⁴⁹Ca in the f7/2–p3/2–p1/2–f5/2 shell model with a surface delta force, spin 9/2

⁴⁹Ca is modelled as nine neutrons outside an inert ⁴⁰Ca core, in the finite basis of the orbits 0f7/2, 1p3/2, 1p1/2 and 0f5/2 at ε = 0, 2.1, 4 and 6.5 MeV. They interact only through the surface delta force −4πA δ(Ω₁₂), with all radial integrals set to 1 and A = 0.4 MeV. Bound E, the lowest of the 2,214 levels with spin I = 9/2.

Bounds are rounded outwards (lower ones down, upper ones up). Gaps come from the printed numbers, and each set of other percentages is rounded to sum to 100%, counting any unlisted rest.

Some diagonal elements of the interaction V, in MeV:
f7/2–f7/2, J = 0, 2, 4, 6: −1.60, −0.38, −0.19, −0.09
f7/2–p3/2, J = 2…5: −0.82, 0, −0.25, 0
f7/2–p1/2, J = 3, 4: 0, −0.36
p3/2–p3/2, J = 0, 2: −0.80, −0.16
p3/2–p1/2, J = 1, 2: 0, −0.32
p1/2–p1/2, J = 0: −0.40
Between J = 0 pairs in f7/2, p3/2, p1/2, f5/2, V ≈ [−1.60, −1.13, −0.80, −1.39; −1.13, −0.80, −0.57, −0.98; −0.80, −0.57, −0.40, −0.69; −1.39, −0.98, −0.69, −1.20].

Average over all determinants of (f7/2)⁸ (p3/2)¹. Pair counts times means of the unrounded V are 28·(−0.2286) for f7/2–f7/2 and 8·(−0.2000) for f7/2–p3/2. With Σε = 2.1, this centroid, taken without regard to spin, is −5.90.

H is the sum over 36 pairs of V + (ε₁ + ε₂)/8, whose lowest eigenvalues are at least −3.417 (J = 0), −2.078 (J = 2), −1.006 (J = 4) and −0.207 (J = 6). So E ≥ 36·(−3.417) ≥ −123.02. By Sasaki's bound one pair state holds at most (9 − 1)/2 = 4 pairs, so filling the multiplets gives E ≥ 4·(−3.417) + 20·(−2.078) + 12·(−1.006) ≥ −67.30.

Minimizing ⟨H⟩ over two-body density matrices that obey necessary conditions gives a lower bound. Coupled to good angular momentum, the matrix has 94 entries, with ⟨I²⟩ = 99/4 (which fixes the spin only on average). D, Q and G require ⟨O†O⟩ ≥ 0 for O = aa, a†a† and a†a, and T1 and T2 require ⟨O†O + OO†⟩ ≥ 0 for a†a†a† and a†a†a, in blocks labelled by the rank of O. Where a row's optimum clearly violates a block not yet imposed, one is named.
conditions | blocks, largest size | E ≥ | gap | violated eigenvalue | time
D | 7, 8 | −64.30 | 1502% | G(1): −3.1 | 40 ms
DQ | 14, 8 | −64.30 | 1502% | G(1): −3.1 | 90 ms
DG | 15, 13 | −7.23 | 76% | Q(0): −0.18 | 0.1 s
DQG | 22, 13 | −6.72 | 63% | T1(3/2): −0.066 | 0.1 s
+T1 | 31, 28 | −6.42 | 55% | T2(1/2): −0.057 | 0.3 s
+T2 | 41, 89 | −6.05 | 46% | – | 3 s
From above, diagonalization (9,212 states, 1 s) gives −4.21. So −6.05 ≤ E ≤ −4.21 MeV, with the lower bound from the +T2 row, whose own certificate isn't printed. Gaps to that upper bound are shares of 4.00 MeV, the depth of V's lowest eigenvalue.

In the trial state, the DQG certificate's squares make up its gap of 2.51 MeV (G 86%, D 7%, Q 7%). Of its 8 G blocks, these matter most. Listed, from unrounded values, are the lowest eigenvalue at the DQ optimum, the MeV lost if the block is dropped, its squares' value in the trial state, and the main transitions in its leading square.
block | eigenvalue | loss | value | transitions
(1) | −3.15 | 3.8 | 0.28 | 70% f5/2→f7/2, 10% p1/2→p3/2, 9% f5/2→f5/2
(3) | −3.00 | 2.3 | 1.43 | 43% f7/2→f7/2, 26% p3/2→f7/2, 10% f5/2→f5/2
(2) | −3.03 | 0.84 | 0.34 | 53% f5/2→f7/2, 23% f5/2→p3/2, 8% p3/2→f7/2
(4) | −1.83 | 0.13 | 0.11 | 72% f5/2→f7/2, 14% f5/2→p3/2, 9% p1/2→f7/2

The orbits' occupations (uncertified), and the number of pairs in the fullest J = 0 state:
optimum | f7/2 | p3/2 | p1/2 | f5/2 | pairs
DQ | 4.00 | 1.71 | 0.87 | 2.41 | 20.21
DQG | 7.11 | 1.55 | 0.12 | 0.21 | 1.19
+T1 | 7.00 | 1.64 | 0.16 | 0.20 | 1.24
+T2 | 6.97 | 1.71 | 0.14 | 0.18 | 1.15
diagonalization | 6.78 | 2.03 | 0.12 | 0.08 | 0.72

With ⟨H⟩ ≤ −4.21 added, the last rung proves that the lowest state has, on average, 5.57 to 7.70 nucleons in f7/2, 0.45 to 3.12 in p3/2, 0.00 to 1.18 in p1/2 and 0.00 to 0.97 in f5/2. So f7/2 holds at least 0.30 fewer than the 8 of simple filling.